Temple's bound by hand for the lowest S level of charges −3, −1, +6 with masses 1, 1, 4

Particles 1, 2 and 3 have charges −3, −1, +6 and masses 1, 1, 4, and move in continuous space. With ħ = 1,
H = p₁²/2 + p₂²/2 + p₃²/8 − 18/r₁ − 6/r₂ + 3/r₁₂,
where r₁ and r₂ are measured from particle 3 and p₃ = −p₁ − p₂.
The S sector has L = 0 and even parity. Its continuum starts at E∞ = −129.6, the 1s energy of the pair (1, 3), whose reduced mass is 0.8. Enclose its lowest level E₁ with a single exponential, relative to the binding energy B = E∞ − E₁.

Bounds are rounded outwards (lower ones down, upper ones up). Gaps and the final percentages come from the printed numbers.

Removing the recoil. Particle 3's kinetic energy and a share of particle 1's attraction form a hydrogenic problem, so p₃²/8 − 3.6/r₁ ≥ −4 × 3.6²/2. That leaves an atom with a fixed centre:
H ≥ H′ = p₁²/2 + p₂²/2 − 14.4/r₁ − 6/r₂ + 3/r₁₂ − 25.92

The next level. Removing the positive term 3/r₁₂ lowers the first levels to −147.6 (1s1s), −134.1 (1s2s), −131.6 (1s3s) and −130.725 (1s4s). On 1s1s, 1s2s and 1s3s, r₁₂ has the matrix D ≈ [0.27555, −0.088221, −0.038095; −0.088221, 1.0068, −0.30665; −0.038095, −0.30665, 2.2531], and by Cauchy–Schwarz 1/r₁₂ is at least the operator that is D⁻¹ on them and 0 elsewhere (Bazley's projection). Adding 3D⁻¹ to their energies gives [−136.316, 1.092, 0.339; 1.092, −130.886, 0.456; 0.339, 0.456, −130.201], with eigenvalues −136.537, −130.999 and −129.867. 1s4s and the higher states stay put, so, rounding down, E₂ ≥ −131. With no level in between, (H − E₁)(H + 131) ≥ 0, which is Temple's E₁ ≥ ⟨H⟩ − σ²/(−131 − ⟨H⟩) for a state with ⟨H⟩ < −131 and variance σ².

An uncorrelated function. Take φ = exp(−14.4r₁ − r₂), with θᵢ the angle at particle i:
Hφ/φ = −130.225 − 4.75/r₂ + 3/r₁₂ − 3.6 cos θ₃.
Here ⟨1/r₂⟩ = 1, ⟨1/r₁₂⟩ ≈ 0.9918 and ⟨cos θ₃⟩ = 0, so ⟨H⟩ ≈ −130.2250 − 4.7500 + 2.9754 = −131.9996, which rounds up to −131.999. Also ⟨1/r₁₂²⟩ ≈ 1.925, ⟨1/r₂²⟩ = 2, ⟨1/(r₂r₁₂)⟩ = 10728/5929, ⟨cos² θ₃⟩ = 1/3 and ⟨cos θ₃/r₁₂⟩ ≈ 0.05678. The covariances of 1/r₂, 1/r₁₂ and cos θ₃ are
[1.000, 0.8176, 0; 0.8176, 0.9413, 0.05678; 0, 0.05678, 0.3333].
Weighted by the coefficients in Hφ/φ, the diagonal gives 22.56 + 8.47 + 4.32 and the cross terms −24.53, so σ² ≈ 10.82. Subtracting 10.82/0.999 gives −142.83 ≤ E₁ ≤ −131.999.

A correlated function. Take φ = exp(−14.4r₁ − 0.8r₂ − 0.15r₁₂):
Hφ/φ = −130.0225 − 5/r₂ + 3.3/r₁₂ − 2.16 cos θ₁ − 0.12 cos θ₂ − 2.88 cos θ₃.
Here ⟨1/r₂⟩ ≈ 0.94889, ⟨1/r₁₂⟩ ≈ 0.94406, ⟨cos θ₁⟩ ≈ 0.055143, ⟨cos θ₂⟩ ≈ 0.99258 and ⟨cos θ₃⟩ ≈ 0.010339, so ⟨H⟩ ≈ −130.0225 − 4.7445 + 3.1154 − 0.1191 − 0.1191 − 0.0298 = −131.9196, which rounds up to −131.919. The covariances of 1/r₂, 1/r₁₂, cos θ₁, cos θ₂ and cos θ₃ are
[0.89448, 0.74519, 0.051749, −0.019677, −2.0497e-4; 0.74519, 0.86065, −0.0010626, −0.019127, 0.051749; 0.051749, −0.0010626, 0.33281, −0.0013282, −0.32923; −0.019677, −0.019127, −0.0013282, 0.0014149, −0.0013665; −2.0497e-4, 0.051749, −0.32923, −0.0013665, 0.33345].
Weighted by the coefficients in Hφ/φ, the diagonal gives 22.362 + 9.372 + 1.553 + 0.00002 + 2.766 and the cross terms −28.554, so σ² ≈ 7.499. Subtracting 7.499/0.919 gives −140.08 ≤ E₁ ≤ −131.919.

For scale, a separate calculation with 91 Hylleraas terms gives −133.675 ≤ E₁ ≤ −133.661, whose upper end gives B ≈ 4.06. These are several choices of exp(−αr₁ − βr₂ + γr₁₂), some tuned on a coarse grid:
choice | α, β, γ | E₁ ≤ | σ² | E₁ ≥ | gap/B
hydrogenic | 14.4, 4.8, 0 | −131.175 | 160 | −1046 | 230
tuned for ⟨H⟩ at γ = 0 | 14.4, 2.6, 0 | −133.5119 | 45.07 | −151.46 | 4.4
tuned for Temple at γ = 0 | 14.4, 1, 0 | −131.999 | 10.82 | −142.83 | 2.7
tuned for ⟨H⟩ | 14.4, 2.4, −0.3 | −133.57 | 43.869 | −150.64 | 4.2
tuned for Temple | 14.4, 0.8, −0.15 | −131.919 | 7.499 | −140.08 | 2.0
exact cusps | 14.4, 4.8, 1.5 | −131.09069 | 450.8 | −5102 | 1200

One more term, ψ = (1 + t f) exp(−14.4r₁ − 0.8r₂ − 0.15r₁₂), with t chosen for the lower bound:
f | t | E₁ ≤ | σ² | E₁ ≥ | gap/B
r₁₂² | −0.0086 | −131.9707 | 7.77 | −139.98 | 2.0
The table leaves out f = r₁₂, r₁r₂ cos θ₃, (r₁ − r₂)², r₁r₂, r₁, r₂, r₂² and (r₁₂ − r₂), each of which removes under 3% of the lower bound's error. For f = r₁₂², in Lehmann's form, E₁ ≥ −131 + ‖(H + 131)ψ‖²/⟨ψ|H + 131|ψ⟩ ≈ −131 − (8.345 + 22.36t + 1057t²)/(0.9195 + 0.1038t − 21.43t²), which at t = −0.0086 is at least −139.98.

Measured from −133.661, that function's upper bound is 42% of B higher and its lower bound 160% lower, against 340% without repulsion. Bazley's small matrix itself gives E₁ ≥ −136.54, which is 71% lower, and so beats every Temple bound from these one- and two-term functions.